Two electrons in a plane and a fixed charge of 1.2: bounding the mean square distance between the electrons from both sides by a moment bootstrap

Electrons 1 and 2 move in the xy plane around a fixed nucleus of charge 1.2. Their distances from it are a and b, and from each other u, and ∇ acts on the coordinates of both. E is the ground-state energy. In atomic units
  H = −∇²/2 + V, with V = −6/(5a) − 6/(5b) + 1/u.
Take it as known from a trial state that E ≤ −3.533. The trial state's other means are not bounds, however. The task is to bound the mean square distance between the electrons in the exact state, without a basis set.

Use Hylleraas's coordinates s = a + b, t = a − b and u. Let p = ab, and let c = (a² + b² − u²)/(2ab) be the cosine of the angle at the nucleus. So V = 1/u − 6s/(5p), and the configurations are |t| ≤ u ≤ s. The lowest state is unique and has no nodes, so it is a function of s, t and u that is even in t. With Δ = ∇²,
  |∇s|² = 2, |∇t|² = 2, |∇u|² = 2, ∇s·∇t = 0, ∇s·∇u = s(1 − c)/u, ∇t·∇u = t(1 + c)/u, Δs = s/p, Δt = −t/p, Δu = 2/u.
The quantity to bound is the mean of O = u². In the trial state, which comes from a large variational calculation, this mean is about 1.4 (computed).

Let ψ be the lowest state, ⟨X⟩ the mean of X with weight |ψ|², and g = ∇ ln ψ. For any function f, ⟨f(H − E)⟩ = 0, which after integrating by parts reads
  ⟨f|g|²/2 + f(V − E) − Δf/4⟩ = 0.
For any vector field Y, integrating by parts gives
  ⟨Y·g + div Y/2⟩ = 0,
where div(h∇v) = ∇h·∇v + hΔv. Here Y and ∇f must stay bounded near the charges, have no jumps, and grow at most like a power, so that no boundary term is left. The bootstrap keeps a few of these identities, forgets that they come from a wave function, and allows any probability distribution of the configuration and of g that satisfies them. The bound is the most extreme mean of any allowed distribution. An identity that this distribution already satisfies can't improve it alone. One that it violates may not either, if other distributions tie with it. To prove a bound, add the identities with multipliers, so that f and Y become sums, and κ multiplies the virial theorem, ⟨|g|²/2 − V′/2⟩ = 0, where V′ is the derivative of V with respect to a dilation, which multiplies each term by its degree in length. Completing the square in g gives
  ⟨f(V − E) − κV′/2 − Δf/4 + div Y/2 − |Y|²/(2(f + κ))⟩ ≤ 0, provided that f ≥ 0 and f + κ ≥ 0.
As f ≥ 0, this stays true with E raised to −3.533. Call the function in these brackets U. Then if O + U ≥ C everywhere, ⟨O⟩ ≥ C, and if O − U ≤ C everywhere, ⟨O⟩ ≤ C. “Proved” means that this was verified rigorously for all configurations by Bernstein subdivision. Proved bounds are rounded outwards. Limits are for ε → 0⁺, and a vanishing probability can still add to a mean that is large there. The distributions are rounded, so they meet even the kept identities only to within about 3% of their terms.

Each round scans a list of 25 simple identities for single additions, taking each f with its matching Y. It also looks for groups, by adding all the identities up to some degree and, if they gain, dropping the least useful in turn. It sets aside additions that gain too little, are numerically doubtful, or would bring more than 8 new identities or 18 in all. Of the rest it keeps the one with the largest estimate of ln(old gap/new gap)/(n + 1), even if another has a better bound. Here n is the number of identities added, and the gap is to the trial state's mean of O. Any other additions shown are picked afterwards, and only if their bounds are worse and don't nearly tie. The tests on the distributions also come afterwards, and play no part in the choice.

First the lower bound. Start with (1) and (2):
  (1) f = 1: ⟨|g|²⟩/2 + ⟨1/u⟩ − 6⟨s/p⟩/5 − E = 0.
  (2) Y = ∇s: ⟨∇s·g⟩ + ⟨s/p⟩/2 = 0.
With f = 0.166 and Y = 0.4∇s, ⟨O⟩ ≥ 0.19 is proved.
The allowed distribution with the smallest ⟨O⟩ is about this one (computed), which no wave function has:
  probability 0.59 at s = 0.45, t = 0.29, u = 0.45 (in line on opposite sides of the nucleus), with g = −2.41∇s
  probability 0.25 at s = 5000, t = 0.2, u = 0.5 (0° apart as seen from the nucleus), with g = −2.41∇s
  probability 0.16 at s = 1.7, t = 0.3, u = 0.5 (28° apart as seen from the nucleus), with g = −2.41∇s

Round 1. Some of the candidate identities, tested on this distribution with E = −3.533:
  (3) Y = ∇u: ⟨∇u·g⟩ + ⟨1/u⟩ = 0.
    Here the left side is −2.99 + 2.13 ≈ −0.86.
  (4) f = u: ⟨u|g|²⟩/2 − ⟨1/u⟩/2 + 1 − 6⟨su/p⟩/5 − E⟨u⟩ = 0.
    Here the left side is 2.73 − 1.07 + 1.00 − 5.08 + 1.66 ≈ −0.76.
  (5) Y = u∇u: ⟨u∇u·g⟩ + 2 = 0.
    Here the left side is −1.35 + 2.00 ≈ 0.65.
  (6) Y = t∇t: ⟨t∇t·g⟩ + 1 − ⟨t²/p⟩/2 = 0.
    Here the left side is 0 + 1.00 − 0.85 ≈ 0.15.
  (7) The virial theorem, from ⟨[H, G]⟩ = 0 for the generator G of dilations: ⟨|g|²⟩/2 + ⟨1/u⟩/2 − 3⟨s/p⟩/5 = 0.
    Here the left side is 5.81 + 1.07 − 5.62 ≈ 1.26.
  (8) f = s: ⟨s|g|²⟩/2 + ⟨s/u⟩ − ⟨s/p⟩/4 − 6⟨s²/p⟩/5 − E⟨s⟩ = 0.
    Here the left side is 7260 + 2500 − 2 − 7 + 4420 ≈ 14170.
  (9) Y = s∇s: ⟨s∇s·g⟩ + 1 + ⟨s²/p⟩/2 = 0.
    Here the left side is −6030 + 1 + 3 ≈ −6030.
Adding identities to those kept so far would give (computed):
  (3), (4), (5), (6) and (7): ⟨O⟩ ≥ 0.56
  (8) and (9): no gain (meaning under about 1% of what is left to gain)
  (7): ⟨O⟩ ≥ 0.26
  (3): no gain
Keep (3), (4), (5), (6) and (7). Leaving one of them out would give, for example (computed):
  (3), (4), (6) and (7) alone: ⟨O⟩ ≥ 0.26
  (3), (4), (5) and (6) alone: ⟨O⟩ ≥ 0.40
With f = 0.125, Y = 0.66∇s + (0.4u − 0.2)∇u and κ = 0.3, ⟨O⟩ ≥ 0.54 is proved.
One more round was tried, but did not end in a better proved bound.

Now the upper bound. Start with (1) and (2).
No bound is found with these alone, so the search first adds (4), (8), (10), (11) and (12):
  (10) f = su: ⟨su|g|²⟩/2 + ⟨s(c − 2)/u⟩/2 + ⟨s⟩ − ⟨su/p⟩/4 − 6⟨s²u/p⟩/5 − E⟨su⟩ = 0.
  (11) Y = su∇s: ⟨su∇s·g⟩ + ⟨s²(1 − c)/u⟩/2 + ⟨u⟩ + ⟨s²u/p⟩/2 = 0.
  (12) Y = st∇t: ⟨st∇t·g⟩ + ⟨s⟩ − ⟨st²/p⟩/2 = 0.
With f = 0.58 + 1.2s − 1.77u + 2.37su and Y = (2 + 3.4su)∇s − 2.4st∇t, ⟨O⟩ ≤ 6.1 is proved.
The allowed distribution with the largest ⟨O⟩ is about this one (computed), which no wave function has:
  probability 0.53 at s = 2.77, t = 2.43, u = 2.43 (in line on the same side of the nucleus), with g = −1.6∇s + 1.04∇t
  probability 0.4 at s = 2.62, t = 2.29, u = 2.29 (in line on the same side of the nucleus), with g = −1.61∇s + 1.04∇t
  probability 0.07 at s = 0.5, t = 0.17, u = 0.5 (in line on opposite sides of the nucleus), with g = −3.21∇s + 0.23∇t
  probability 1.4ε² at s = 1/ε + ε, t = 0, u = ε (electrons 1 and 2 together, both far away), with g = 0
  probability 0.71ε² at s = 1/ε + 30, t = 1/ε, u = 1/ε + 30 (electron 1 far away, in line on opposite sides of the nucleus), with g = −1.43∇s + 1.01∇t
  probability 0.19ε² at s = ε + ε², t = ε, u = ε (both at the nucleus, in line on the same side of the nucleus), with g = −3.45∇s

Round 1. Some of the candidate identities, tested on this distribution with E = −3.533:
  (3) as above.
    Here the left side is 1.49 + 0.53 ≈ 2.02.
  (13) Y = u∇s: ⟨u∇s·g⟩ + ⟨s(1 − c)/u⟩/2 + ⟨su/p⟩/2 = 0.
    Here the left side is −7.30 + 0.07 + 7.16 ≈ −0.07.
  (14) f = s²: ⟨s²|g|²⟩/2 − 1 + ⟨s²/u⟩ − ⟨s²/p⟩/2 − 6⟨s³/p⟩/5 − E⟨s²⟩ = 0.
    Here the left side tends to +∞.
  (15) Y = s²∇s: ⟨s²∇s·g⟩ + 2⟨s⟩ + ⟨s³/p⟩/2 = 0.
    Here the left side is −24.0 + 5.1 + 21.7 ≈ 2.8.
  (6) as above.
    Here the left side is 4.59 + 1.00 − 6.15 ≈ −0.56.
  (7) as above.
    Here the left side is 4.12 + 0.27 − 4.15 ≈ 0.24.
Adding identities to those kept so far would give (computed):
  (3): ⟨O⟩ ≤ 5.9
  (13): no gain
  (14) and (15): ⟨O⟩ ≤ 3.5
  (6): ⟨O⟩ ≤ 5.7
  (7): no gain
Keep (14) and (15). Leaving one of them out would give, for example (computed):
  (14) alone: ⟨O⟩ ≤ 5.2
With f = 0.5 − 0.8s − 0.02u + 1.07s² + 1.33su and Y = (0.8 + 2s² + 1.6su)∇s − 2.2st∇t, ⟨O⟩ ≤ 3.5 is proved.
The allowed distribution with the largest ⟨O⟩ is about this one (computed), which no wave function has:
  probability 0.658 at s = 1.38, t = 1.12, u = 1.38 (in line on opposite sides of the nucleus), with g = −1.94∇s + 0.863∇t
  probability 0.27 at s = 3.33, t = 2.85, u = 2.85 (in line on the same side of the nucleus), with g = −1.71∇s + 0.938∇t
  probability 0.072 at s = 0.97, t = 0.12, u = 0.12 (in line on the same side of the nucleus), with g = −3.25∇s + 0.29∇t
  probability 0.38ε² at s = ε + ε², t = ε, u = ε (both at the nucleus, in line on the same side of the nucleus), with g = −1.6∇s
  probability 0.1ε⁴ at s = 1/ε² + 1/ε, t = 0, u = 1/ε (both far away, in the same direction from the nucleus), with g = −1.87∇s

Round 2. Some of the candidate identities, tested on this distribution with E = −3.533:
  (16) Y = t²∇s: ⟨t²∇s·g⟩ + ⟨st²/p⟩/2 = 0.
    Here the left side is −10.7 + 8.4 ≈ −2.3.
  (6) as above.
    Here the left side is 2.72 + 1.00 − 4.02 ≈ −0.30.
  (13) as above.
    Here the left side is −6.21 + 0.66 + 5.60 ≈ 0.05.
  (5) as above.
    Here the left side is −2.07 + 2.00 ≈ −0.07.
Adding identities to those kept so far would give (computed):
  (16): ⟨O⟩ ≤ 2.40
  (6): ⟨O⟩ ≤ 3.38
  (13): no gain
  (5): no gain
Keep (16). With f = 0.388 − 0.67s + 0.09u + 0.96s² + 0.89su and Y = (0.6 + 1.8s² + 1.3su − 0.5t²)∇s − 1.86st∇t, ⟨O⟩ ≤ 2.45 is proved.

Round 3. Some of the candidate identities:
  (17) Y = s∇u: ⟨s∇u·g⟩ + ⟨s(3 − c)/u⟩/2 = 0.
  (18) Y = u²∇s: ⟨u²∇s·g⟩ + ⟨s(1 − c)⟩ + ⟨su²/p⟩/2 = 0.
Adding identities to those kept so far would give (computed):
  (9): ⟨O⟩ ≤ 2.35
  (3): ⟨O⟩ ≤ 2.33
  (3), (5), (7) and (17): ⟨O⟩ ≤ 1.81
  (18): ⟨O⟩ ≤ 2.39
Keep (3), (5), (7) and (17). Leaving one of them out would give, for example (computed):
  (3), (5) and (7) alone: ⟨O⟩ ≤ 2.07
  (3), (5) and (17) alone: ⟨O⟩ ≤ 1.99
With f = 0.056 − 0.24s − 0.25u + 0.32s² + 1.727su, Y = (0.86 + 0.6s² + 2.9su − 0.48t²)∇s − 1.9st∇t + (−0.4 + 0.7s − 0.26u)∇u and κ = 0.7, ⟨O⟩ ≤ 1.83 is proved.
One more round was tried, but did not end in a better proved bound.

Together, 0.54 ≤ ⟨O⟩ ≤ 1.83.